Testing a 2-RDM bound against second-order perturbation theory: one C–C σ and one π bond and one C–H σ bond of ethynol with its C2–C1–H4 angle at 155°

Ethynol (C₂H₂O, SMILES C#CO, with its heavy atoms numbered from the left), with its C2–C1–H4 angle set to 155°. Bond lengths in Å: C1–C2 1.20; C1–H4 1.05. We keep 6 electrons in 6 localized RHF/cc-pVDZ orbitals, and freeze the other 16. Filled in the mean field: 1 = σ(C1–C2), 2 = σ(C1–H4), 3 = π(C1–C2). Empty: 4 = π*(C1–C2), 5 = σ*(C1–H4), 6 = σ*(C1–C2).

H = Σ h_pq E_pq + ½ Σ (pq|rs)(E_pq E_rs − δ_qr E_ps), where E_pq = a_p†a_q + b_p†b_q, and a and b annihilate up and down electrons. Our bounds are for this finite model, defined by these rounded integrals, with h_pq = h_qp, (pq|rs) = (qp|rs) = (rs|pq) and all others zero. Repulsion integrals under 15 were replaced by their mean field. All energies are in millihartree.
h11 = −3573, h22 = −2965, h33 = −2657, h44 = −2309, h55 = −2003, h66 = −1923, h12 = −76, h15 = 3, h16 = −143, h23 = 21, h24 = 20, h25 = −373, h26 = −31, h34 = −210, h35 = 54, h45 = −75, h46 = 43, h56 = −155
(11|11) = 761, (11|22) = 393, (11|33) = 547, (11|44) = 537, (11|55) = 393, (11|66) = 721, (22|22) = 706, (22|33) = 383, (22|44) = 402, (22|55) = 660, (22|66) = 432, (33|33) = 485, (33|44) = 487, (33|55) = 372, (33|66) = 543, (44|44) = 520, (44|55) = 388, (44|66) = 560, (55|55) = 676, (55|66) = 431, (66|66) = 736
(13|13) = 84, (14|14) = 31, (16|16) = 133, (23|23) = 22, (24|24) = 33, (25|25) = 153, (26|26) = 20, (34|34) = 135, (36|36) = 34, (45|45) = 21, (46|46) = 49, (56|56) = 17
(11|12) = −37, (11|15) = −41, (11|25) = 97, (11|26) = 32, (11|35) = −27, (11|45) = −20, (11|56) = −24, (22|12) = 21, (22|15) = 19, (22|16) = 72, (22|24) = −20, (22|25) = 21, (22|26) = −48, (22|34) = 117, (22|46) = −20, (22|56) = −25, (33|25) = 79, (33|26) = 18, (44|25) = 88, (44|26) = 15, (44|56) = −17, (55|12) = 16, (55|15) = 15, (55|16) = 78, (55|24) = −18, (55|26) = −42, (55|34) = 112, (55|46) = −16, (55|56) = −25, (66|12) = −29, (66|15) = −33, (66|25) = 112, (66|26) = 23, (66|35) = −22, (66|45) = −20, (66|56) = −32
(12|16) = 20, (12|34) = 24, (13|24) = 28, (13|45) = 17, (13|46) = 57, (14|36) = 30, (16|25) = 31, (16|26) = −20, (16|34) = 101, (16|56) = −16, (23|24) = 24, (23|45) = 17, (24|35) = 15, (24|45) = 22, (24|46) = 20, (25|34) = 35, (25|56) = −23, (26|34) = −21, (35|45) = 16

To see why a bound on the energy E of the lowest singlet is loose, we weaken the correlation. Let F = Σ ε_p n_p, where ε is the diagonal of the Fock matrix, and replace H by F + λ(H − F). Does the bound get the energy right to second order in λ, and which conditions make it do so? The variational 2-RDM (two-electron reduced density matrix) lower bound, or bootstrap, is a semidefinite program. Its unknowns are the one- and two-body moments (expectation values), and it minimizes ⟨H⟩ under conditions that the true state meets. The moments that it finds, the minimizer, need not be those of any state. They can be taken real, and averaged over spin rotations. We start with the sum rules ⟨N⟩ = 6, ⟨E_pq N⟩ = 6⟨E_pq⟩ and ⟨S²⟩ = 0, and with ⟨O†O⟩ ≥ 0 for every O that removes two electrons (the P condition), adds two (Q) or moves one (G). At each step we try further conditions, shortlist them by their results, and from that list keep the cheapest that gains at least nine tenths as much as the best, as λ → 0 when we aim at weak coupling and otherwise at λ = 1.

For orbital 1, say, α1 = a1†a1, β1 = b1†b1, α1′ = 1 − α1, n1 = E11, m1 = 2 − n1, S1 is its spin, and z1, s1 and d1 project on zero, single and double occupation. A configuration lists the number of electrons in each orbital. The upper bound comes from a trial state, here the lowest singlet eigenvector, at −11413.139. Its main configurations, with their weights rounded down, are 222000 96.2%, 220200 2.1%, 202020 0.65%, 121101 0.47%, 211110 0.13%, 022002 0.12%. Numbers are computed in floating point unless they are called proved. Proved bounds are rounded outwards. Unproved energies and gains can be off by 1 in their last digit, as we round them so that they add up. Working uses the printed numbers, an expectation value given without working uses the unrounded moments, and a 0 may be a small number rounded.

The ε_p = h_pp + Σ_i [2(pp|ii) − (pi|pi)], summed over filled i, are −1016, −729, −418, 344, 694 and 1282. The mean-field determinant has ⟨H⟩ = −11358.
Second-order perturbation theory lowers the energy by λ² times the sum over excitations of a squared matrix element divided by the rise in F. That is 135²/1524 ≈ 11.96 for 33→44, 4(30² − 30·101 + 101²)/3060 ≈ 10.55 for 13→46, 153²/2846 ≈ 8.23 for 22→55, 133²/4596 ≈ 3.85 for 11→66, 4(15² − 15·35 + 35²)/2185 ≈ 1.69 for 23→45, 4·31²/3721 ≈ 1.03 for 12→56, 4·21²/2773 ≈ 0.64 for 23→46, 33²/2146 ≈ 0.51 for 22→44 and 0.98 for the rest, which add up to 39.44.

At λ = 1, ½ and ¼, the lowest singlet's energy less the determinant's, divided by λ², is −55.139, −45.386 and −42.110. The gaps that P, Q and G leave, divided by λ², are 4.490, 2.756 and 2.241. Their limit as λ → 0 comes from another semidefinite program, for the first- and second-order changes in the moments, and is 1.877. It isn't zero, so P, Q and G get even the second-order energy wrong.

Step 1. We aim at weak coupling, and look at λ = ¼, with the lowest eigenvector there as the trial state. We show a few of the moments, rounded, in units of 10⁻⁶. We mostly pick ones that differ a lot from the trial state's, or that a test below depends on.
moment | meaning | trial state | minimizer
d5 | σ*(C1–H4) doubly occupied | 214 | 268
z2 | σ(C1–H4) empty | 231 | 287
m3n5 | holes in π(C1–C2) times electrons in σ*(C1–H4) | 53 | 336
n4n5 | electrons in π*(C1–C2) times electrons in σ*(C1–H4) | 52 | 428
S4·S5 | spin correlation of π*(C1–C2) and σ*(C1–H4) | −26 | −68
E52² | a pair from σ(C1–H4) to σ*(C1–H4) | −29247 | −31138
E32E54 | electrons from σ(C1–H4) to π(C1–C2) and from π*(C1–C2) to σ*(C1–H4) | −541 | −854
Against the trial state, the minimizer changes the terms of H that move no electrons by +0.148. Among the others, it saves most on moving a pair from σ(C1–H4) to σ*(C1–H4) (−0.072), then two electrons from σ(C1–H4) and π(C1–C2) to π*(C1–C2) and σ*(C1–H4) (−0.059), then two electrons from σ(C1–C2) and π(C1–C2) to π*(C1–C2) and σ*(C1–C2) (−0.056).
With K = n4 + n5 + n6 electrons excited, ⟨K(K − 1)⟩/⟨K⟩ would be 1 for double excitations alone. It is 1.00 in the trial state and 1.47 in the minimizer, whose excitations come in larger bunches.

To leading order, a double excitation's probability is the square of its amplitude, the moment that moves two electrons from given filled to given empty spin orbitals. So the sum of those squares, divided by half the number of excited electrons, should be at most 1 to that order. It is 0.999 in the trial state and 1.103 in the minimizer, which gets more amplitude than it pays for in excited electrons.

To find the numbered tests, we scan thousands of simple inequalities at the minimizer, and pick a few that it breaks, favouring short ones with a large estimated gain.

(1) An odd number of electrons in π*(C1–C2) leaves a net spin. With Y = n4 − 1 and T = S4 + 2 S5, Y + 2Tz is odd, so its square is at least 1, and averaging over rotations gives 3Y² + 4T² ≥ 3.
⟨Y²⟩ = ⟨1 − n4 + 2 d4⟩ = 1000000 − 1575 + 2(637) = 999699
⟨T²⟩ = ⟨¾ s4 + 3 s5 + 4 S4·S5⟩ = ¾(302) + 3(41) + 4(−68) = 77.5
⟨3Y² + 4T² − 3⟩ = 3(999699) + 4(77.5) − 3000000 = −593, which is impossible. The trial state gives 420.

Erdahl's T2 condition is ⟨O†O + OO†⟩ ≥ 0 for any sum O of products of a creator followed by two annihilators. The three-body terms cancel.
(2) This tests the amplitude for moving two electrons from σ(C1–H4) and π*(C1–C2) to π(C1–C2) and σ*(C1–H4) with the T2 operators u = b2†a2a5 and v = b3†a2a4, writing (u,v) for ⟨u†v + vu†⟩.
(u,u) = ⟨α2β2′α5 + α2′β2α5′⟩ = ⟨½ m2 − z2 + ⅔ S2·S5⟩ = ½(593) − 287 + ⅔(−13) ≈ 0.8
(v,v) = ⟨α2β3′α4 + α2′β3α4′⟩ = ⟨½ m2 − ¼ m2m3 − ¼ m2n4 + ¼ m3n4 + ⅓ S2·S3 + ⅓ S2·S4 + ⅓ S3·S4⟩ = ½(593) − ¼(325) − ¼(450) + ¼(2792) + ⅓(−36) + ⅓(39) + ⅓(−164) ≈ 747
(u,v) = ⟨−a5†b3†b2a4⟩ = ⟨−⅓ E32E54 − ⅙ E52E34⟩ = −⅓(−854) − ⅙(579) ≈ 188
For O = 5u − v, (O,O) = 25(0.8) + 747 − 10(188) = −1113, which is impossible. The trial state gives 466.

T1 is like T2, but for products of three annihilators. T2′ extends T2 by letting each of its two squares add its own single annihilators, on any of the same orbitals, to O. Braces limit O to some orbitals. Three sets in braces give the orbitals for each of O's three factors. Doublet or quartet limits O to that spin. We can ask that a few orbitals have a positive reduced density matrix, with only the electron numbers and spins that the other orbitals can complete. Its higher moments are new unknowns, shared with any other condition on those orbitals.
A condition's cost is its number of Lagrange multipliers: one for an equation or inequality, and r(r + 1)/2 for each spin block with r rows, which makes 2034 for P, Q and G.
Several candidates are chosen in advance, with each factor on all the filled or all the empty orbitals. They include two blocks of T2′ that we already expect, together, to get the second order right. To search for good orbitals for another condition, we estimate the gains of many choices at the λ that we look at, solve with up to three of the most promising, and list the best at that λ. Other candidates may just take the orbitals of a numbered test. In all we solve with 18 conditions, and list 13.
condition | cost | gap/λ² at 1 | at ½ | at ¼ | as λ → 0
(2) with any coefficients | 3 | 3.726 | 2.093 | 1.690 | 1.434
(1) for every choice of orbitals | 30 | 4.409 | 2.675 | 2.185 | 1.845
quartet T1 | 210 | 3.836 | 2.338 | 1.902 | 1.591
density matrices of {1,2,6}, {2,3,5}, {2,4,5} and {3,4,5} | 420 | 3.267 | 1.523 | 1.153 | 0.971
T1 on {1,2,3}{4,5,6}{4,5,6} | 423 | 2.849 | 1.418 | 1.112 | 0.955
T1 on {1,2,3}{1,2,3}{4,5,6} | 423 | 2.365 | 0.941 | 0.668 | 0.547
T2 on {1,2,3}†{4,5,6}{4,5,6} | 423 | 4.490 | 2.756 | 2.241 | 1.877
T2′ on {1,2,3}†{4,5,6}{4,5,6} | 825 | 3.001 | 1.182 | 0.760 | 0.536
T2′ on {4,5,6}†{1,2,3}{1,2,3} | 825 | 2.646 | 1.128 | 0.745 | 0.492
T1 on {2,3,4,5,6} | 875 | 2.138 | 0.992 | 0.781 | 0.702
T2′ on {2,3,5,6}†{2,4}{2,4,5} | 981 | 3.004 | 1.483 | 1.125 | 0.934
quartet T2 on {2,4,5}†{1,3,4,5,6}{2,3,4,5,6} | 1035 | 1.968 | 0.859 | 0.634 | 0.524
T2′ on {1,2,3}†{4,5,6}{4,5,6} plus T2′ on {4,5,6}†{1,2,3}{1,2,3} | 1650 | 2.156 | 0.630 | 0.253 | 0.000
The cheapest that gets the second order right, to these digits, is T2′ on {1,2,3}†{4,5,6}{4,5,6} plus T2′ on {4,5,6}†{1,2,3}{1,2,3}. We keep T2′ on {1,2,3}†{4,5,6}{4,5,6} plus T2′ on {4,5,6}†{1,2,3}{1,2,3}.

Step 2. We aim at full strength, and look at λ = 1. The unit is now 10⁻⁴.
moment | meaning | trial state | minimizer
d6 | σ*(C1–C2) doubly occupied | 16 | 22
m2n4 | holes in σ(C1–H4) times electrons in π*(C1–C2) | 38 | 192
n4n5 | electrons in π*(C1–C2) times electrons in σ*(C1–H4) | 28 | 177
S1·S4 | spin correlation of σ(C1–C2) and π*(C1–C2) | 12 | 17
E43² | a pair from π(C1–C2) to π*(C1–C2) | −2879 | −2949
Against the trial state, the minimizer changes the terms of H that move no electrons by +4.43. Among the others, it saves most on moving a pair from π(C1–C2) to π*(C1–C2) (−0.95), then a pair from σ(C1–H4) to σ*(C1–H4) (−0.92), then a pair from σ(C1–C2) to σ*(C1–C2) (−0.69).
⟨K(K − 1)⟩/⟨K⟩ is 1.61, against 1.03 in the trial state.

(3) The spin of σ*(C1–C2) can't pair fully with σ(C1–C2) and π*(C1–C2) at once. They have spin j ≤ 1, and its product with a spin ½ is at least −(j + 1)/2. So S6·(S1 + S4) ≥ −s6.
⟨s6 + S1·S6 + S4·S6⟩ = 51 + (−28) + (−29) = −6, which is impossible. The trial state gives 5. Mixing in 6/11 ≈ 55% of the trial state would repair it, so alone it can close at most that much of the gap.

(4) The spin of π*(C1–C2) can couple to σ(C1–C2) only while that holds one electron, and S1·S4 is −¾ in a singlet and ¼ in a triplet. So S1·S4 ≤ ¼ s1.
⟨¼ s1 − S1·S4⟩ = ¼(50) − 17 = −4.5, which is impossible. The trial state gives 1.

We solve with 12 conditions, and list 7.
condition | cost | gap/λ² at 1 | at ½ | at ¼ | as λ → 0
(3) alone | 1 | 2.142 | 0.630 | 0.253 | 0.000
density matrix of {1,4} | 15 | 2.140 | 0.630 | 0.253 | 0.000
T1 on {1,2,3}{1,2,3}{4,5,6} | 423 | 1.663 | 0.424 | 0.159 | 0.000
T2 on {3,4,5} | 423 | 2.113 | 0.597 | 0.237 | 0.000
quartet T2 on {2,3,4,5}†{1,3,4,5,6}{2,3,4,5,6} | 1830 | 0.804 | 0.161 | 0.052 | 0.000
T1 on {1,3,4}{2,3,4,5,6}{2,3,4,5,6} | 1843 | 0.720 | 0.173 | 0.063 | 0.000
T2 on {1,2,3}†{1,2,3}{4,5,6} | 1863 | 1.700 | 0.432 | 0.161 | 0.000
We keep quartet T2 on {2,3,4,5}†{1,3,4,5,6}{2,3,4,5,6}.

Step 3. We aim at full strength, and look at λ = 1.
moment | meaning | trial state | minimizer
m2m3 | holes in σ(C1–H4) times holes in π(C1–C2) | 25 | 57
m2n4 | holes in σ(C1–H4) times electrons in π*(C1–C2) | 38 | 76
n4n5 | electrons in π*(C1–C2) times electrons in σ*(C1–H4) | 28 | 61
E43² | a pair from π(C1–C2) to π*(C1–C2) | −2879 | −2909
E41E63 | electrons from σ(C1–C2) to π*(C1–C2) and from π(C1–C2) to σ*(C1–C2) | 35 | 10
Against the trial state, the minimizer changes the terms of H that move no electrons by +2.02. Among the others, it saves most on moving two electrons from σ(C1–C2) and π(C1–C2) to π*(C1–C2) and σ*(C1–C2) (−0.60), then a pair from π(C1–C2) to π*(C1–C2) (−0.41), then a pair from σ(C1–H4) to σ*(C1–H4) (−0.22).
⟨K(K − 1)⟩/⟨K⟩ is 1.19, against 1.03 in the trial state.

We solve with 8 conditions, and list 6.
condition | cost | gap/λ² at 1 | at ½ | at ¼ | as λ → 0
T1 on {1,2,3}{4,5,6}{4,5,6} | 423 | 0.747 | 0.147 | 0.050 | 0.000
density matrix of {1,2,5,6} | 860 | 0.622 | 0.095 | 0.030 | 0.000
T2 on {4,5,6}†{1,2,3}{4,5,6} | 1863 | 0.772 | 0.155 | 0.052 | 0.000
T2 on {1,2,3}†{1,2,3}{4,5,6} | 1863 | 0.769 | 0.157 | 0.052 | 0.000
all of T1 | 2695 | 0.389 | 0.078 | 0.025 | 0.000
T2′ on {1,2,5,6} | 2928 | 0.760 | 0.140 | 0.047 | 0.000
We keep all of T1.

In one more step we find no promising test that differs much from the earlier ones. We solve with 7 conditions, but the one that we would keep narrows the gap at λ = 1 by only 3%. We stop without it.

At λ = 1 the gap is now 0.389, and the error in the second-order energy has gone from 1.877 to 0.000. Leaving out each addition in turn would lose 0.139, 0.037 and 0.415 at λ = 1. For comparison, P, Q and G would leave 0.614 with all of T1 at a cost of 2695, or 0.044 with all of T2′ at a cost of 30201.

For the conditions that we kept, the Lagrange multipliers write H as a constant plus terms with nonnegative expectation values (a sum-of-squares certificate, too long to print). Rounding them and the trial state, checking in exact arithmetic and rounding the result outwards proves −11413.529 ≤ E ≤ −11413.138.
Evaluating the certificate in the trial state shows where the remaining gap is, rounded so as to add up: 0.013 in P, 0.022 in Q, 0.161 in G, 0.026 in T2′ on {1,2,3}†{4,5,6}{4,5,6} plus T2′ on {4,5,6}†{1,2,3}{1,2,3}, 0.039 in quartet T2 on {2,3,4,5}†{1,3,4,5,6}{2,3,4,5,6} and 0.128 in all of T1.